The low levels of BeHe₂H⁸⁺ as a piece of the body-centred cubic lattice

Nuclei 1–4, of charges 2, 4, 1, 2, are fixed at (0,0,0), (0,0,2), (1,1,1) and (1,1,3), in units of 2/√3. An electron in ℝ³, at distances r₁, …, r₄ from them, has H = −½Δ − 2/r₁ − 4/r₂ − 1/r₃ − 2/r₄ in atomic units. Which levels lie below −3.38, and in what order?

Bounds are rounded outwards (lower ones down, upper ones up). Gaps come from the printed bounds.

The point group is Cs, and no two sites are equivalent. Its 2 symmetry sectors are named here by a function that belongs to each, about the centroid, (s) being the invariant one. The second level of (s) is called 2(s). One s orbital on each of the 4 sites spans 4×(s), and the 12 p orbitals span 8×(s) and 4×(x−y).

The table gives the distances Rᵢⱼ and, from their unrounded values, the potential of the other charges Zⱼ and ⟨H⟩ (rounded up) in each nucleus's own 1s orbital.
site | to 1 | to 2 | to 3 | to 4 | Σ Zⱼ/Rᵢⱼ | 1s energy
1 | 0 | 2.31 | 2 | 3.83 | 2.75 | −4.75
2 | 2.31 | 0 | 2 | 2 | 2.37 | −10.3
3 | 2 | 2 | 0 | 2.31 | 3.87 | −4.17
4 | 3.83 | 2 | 2.31 | 0 | 2.96 | −4.95

By Birman–Schwinger, the levels below −(2.6)²/2 are as many as the eigenvalues above 2.6 of Σ ZᵢPᵢₙ/n, where Zᵢ is site i's charge and Pᵢₙ projects on its shell n of Sturmians (hydrogen orbitals with exponent 2.6) in the inner product of −½Δ + 3.38. Past shell N, replacing 1/n by 0 can only lower that count, and by 1/(N+1) only raise it. The larger count is finite once 9/(N+1) < 2.6, from N = 3 on. Interval arithmetic gives these numbers of levels in each sector, and of states in all:
N | (s) | (x−y) | states | time
2 | ≥1 | ≥0 | ≥1 | 6 ms
3 | 3–15 | 0–4 | 3–19 | 20 ms
4 | 4–8 | 1–2 | 5–10 | 20 ms
6 | 6–7 | 1 | 7–8 | 60 ms
8 | 7 | 1 | 8 | 0.2 s
So exactly 8 states, not counting spin, lie below −3.38.

Moving the exponent from 2.6 until a count changes encloses each level E.
level | N=4 (0.3 s) | N=6 (0.6 s) | N=10 (5.1 s) | functions | last gap/(−E)
1(s) | [−12.6, −8.2] | [−11.3, −9.2] | [−10.63, −10.00] | 880 | 6%
2(s) | [−6.04, −4.38] | [−5.44, −4.86] | [−5.27, −5.13] | 880 | 3%
3(s) | [−5.92, −4.10] | [−5.25, −4.72] | [−5.07, −4.95] | 880 | 2%
4(s) | [−5.14, −3.41] | [−4.67, −4.00] | [−4.46, −4.32] | 880 | 3%
5(s) | [−4.79, −2.88] | [−4.25, −3.49] | [−4.06, −3.93] | 880 | 3%
6(s) | [−4.62, −2.64] | [−4.21, −3.43] | [−3.97, −3.73] | 880 | 6%
7(s) | [−3.99, −2.53] | [−3.66, −3.18] | [−3.554, −3.463] | 880 | 3%
1(x−y) | [−4.66, −3.45] | [−4.33, −4.06] | [−4.259, −4.220] | 660 | 0.9%
Of 7 pairs of levels in different sectors, these columns order 1, 4 and 7. N = 10 proves 1(s) < 2(s) < 3(s) < 4(s) < 1(x−y) < (5(s), 6(s), overlapping) < 7(s).

The counts are also what Lehmann's method needs. If (H−λ)(H+3.38) is negative on the span of m independent trial functions of a sector, the top m of its counted levels lie above λ. With Ritz's upper bounds, even-tempered s, p, d and f Gaussians of that symmetry give
1(s) in [−10.37021, −10.37001], 2(s) in [−5.20924, −5.20879], 3(s) in [−5.02273, −5.02212], 4(s) in [−4.40195, −4.40115], 5(s) in [−4.01376, −4.01285], 6(s) in [−3.8583, −3.8567] and 7(s) in [−3.5258, −3.5215] (428 functions, 13 s).
Taking the better of each pair of bounds, 1(s) < 2(s) < 3(s) < 4(s) < 1(x−y) < 5(s) < 6(s) < 7(s).

The first excitation, to 2(s), costs between 5.16 and 5.17.

With all lengths times 0.5, N = 10 gives 1(s) in [−12.87, −12.69], 2(s) in [−7.612, −7.566], 3(s) in [−7.557, −7.483], 4(s) in [−5.754, −5.710], 1(x−y) in [−5.8973, −5.8897], 5(s) in [−4.681, −4.622], 6(s) in [−4.421, −4.396] and 7(s) in [−3.911, −3.859]. So on the way 4(s) crosses 1(x−y).